Bottom of the lowest band, from local energies, in a body-centred tetragonal lattice with space group I4₁md

A particle in the infinite continuum has H = −∇² + V, where

V = 0.3 C₁ − 0.8 C₂
C₁ = cos x sin z + cos y cos z
C₂ = cos x cos y cos 2z

The coordinates are the phases bᵢ·r of the conventional cell's reciprocal basis, so ∇² = ∂x² + ∂y² + 0.75∂z², with energies in units of ħ²b₁²/2m. Reciprocal vectors G = (h, j, l) have integer entries with h + j + l even, and |G|² = h² + j² + 0.75l². Bound the least energy E₀, which is measured from V's mean.

Bounds and percentage ranges are rounded outwards (lower limits down, upper ones up). Percentages come from the printed numbers.

Term by term V ≥ −(0.3×2 + 0.8×1) = −1.4, and subdividing the cell proves V ≥ v = −1.12. To improve on E₀ ≥ −1.12, write H = (∇ + ∇S)†·(∇ + ∇S) + ε, with S real and periodic. Here ε = V + ∇²S − |∇S|² is the local energy of exp(−S). The first term is nonnegative and annihilates exp(−S), so min ε ≤ E₀ ≤ max ε (Barta).

Build S from C₁ and C₂. Each symmetrized wave C below has −∇²C = tC, so its coefficient in ∇Cᵢ·∇Cⱼ is that in CᵢCⱼ times (tᵢ + tⱼ − t)/2.

wave | t | size at most
C₁ | 1.75 | 2
C₂ | 5 | 1
C₃ = cos x cos z − cos y sin z | 1.75 | 2
C₄ = cos 2x + cos 2y | 4 | 2
C₅ = cos x cos y sin 2z | 5 | 1
C₆ = cos 2x cos y sin z − cos x cos 2y cos z | 5.75 | 2
C₇ = cos 2x cos 2z − cos 2y cos 2z | 7 | 2
C₈ = cos x cos 3z + cos y sin 3z | 7.75 | 2
C₉ = cos 2x cos 2y | 8 | 1
C₁₀ = cos 2x cos y sin 3z + cos x cos 2y cos 3z | 11.75 | 2
C₁₁ = cos 4z | 12 | 1
C₁₂ = cos 2x cos 4z + cos 2y cos 4z | 16 | 2
C₁₃ = cos 2x cos 2y cos 4z | 20 | 1

C₁² = 1/2 + (1/4) C₄ + C₅ − (1/4) C₇, so |∇C₁|² = 7/8 − (1/16) C₄ − (3/4) C₅ + (7/16) C₇
C₁C₂ = (1/4) C₃ − (1/4) C₆ + (1/4) C₈ + (1/4) C₁₀, so ∇C₁·∇C₂ = (5/8) C₃ − (1/8) C₆ − (1/8) C₈ − (5/8) C₁₀
C₂² = 1/8 + (1/8) C₄ + (1/8) C₉ + (1/8) C₁₁ + (1/8) C₁₂ + (1/8) C₁₃, so |∇C₂|² = 5/8 + (3/8) C₄ + (1/8) C₉ − (1/8) C₁₁ − (3/8) C₁₂ − (5/8) C₁₃

For S = s₁C₁ + s₂C₂, ε has mean −0.875 s₁² − 0.625 s₂², and its terms include C₁ times 0.3 − 1.75 s₁ and C₂ times −0.8 − 5 s₂.

The coefficients 6/35 and −0.16 would make ∇²S cancel V. Tuned for a term-by-term estimate, S = 0.17 C₁ − 0.16 C₂ gives
ε = −0.0412875 + 0.0025 C₁ + 0.034 C₃ − 0.00779375 C₄ + 0.021675 C₅ − 0.0068 C₆ − 0.01264375 C₇ − 0.0068 C₈ − 0.0032 C₉ − 0.034 C₁₀ + 0.0032 C₁₁ + 0.0096 C₁₂ + 0.016 C₁₃.
The waves add up to at most 0.27235 in size, so E₀ ≥ −0.3137.

Tuned for the true minimum, S = 0.13 C₁ − 0.16 C₂ gives
ε = −0.0307875 + 0.0725 C₁ + 0.026 C₃ − 0.00854375 C₄ + 0.012675 C₅ − 0.0052 C₆ − 0.00739375 C₇ − 0.0052 C₈ − 0.0032 C₉ − 0.026 C₁₀ + 0.0032 C₁₁ + 0.0096 C₁₂ + 0.016 C₁₃.
Subdivision proves −0.1952 ≤ ε ≤ 0.086 everywhere.

Since min ε is concave in S, it can be maximized numerically, and then proved by subdivision. The listed waves join S in order of their terms' sizes in the last ε above. The shortfall is measured from the upper end of −0.04216 ≤ E₀ ≤ −0.04215, which Ritz's method and a Schur complement give in 607 fully symmetric functions (the ground state is positive, so it has that symmetry).

waves in S | rounded coefficients of C₁, C₂ | E₀ ≥ | relative shortfall | time
C₁ and C₂ | 0.12, −0.16 | −0.1906 | 352% | 61 ms
+ C₃, C₁₀ | 0.16, −0.15 | −0.1105 | 162% | 88 ms
+ C₄, C₁₂, C₁₃ | 0.16, −0.16 | −0.0681 | 62% | 1.3 s
+ C₅, C₆, C₇, C₈, C₉, C₁₁ | 0.17, −0.16 | −0.0507 | 20% | 0.6 s
+ 13 more from the previous row's ε | 0.17, −0.16 | −0.0489 | 16% | 1.3 s

Add one wave to C₁ and C₂ and optimize again, for six of the eleven others. C₃ with a rounded coefficient of 0.039 gives E₀ ≥ −0.1204 (removing 47% of the shortfall), C₄ with −0.0088 gives −0.1251 (44%), C₁₀ with −0.0070 gives −0.1245 (45%), C₁₂ with 0.0023 gives −0.1425 (32%) and C₁₃ with 0.0039 gives −0.1428 (32%). C₇ removes little or nothing.

Second-order perturbation theory gives −0.3²×(1/2)/1.75 − 0.8²×(1/8)/5 ≈ −0.04171, which is provably too high, by 1.0% to 1.1% of |E₀|.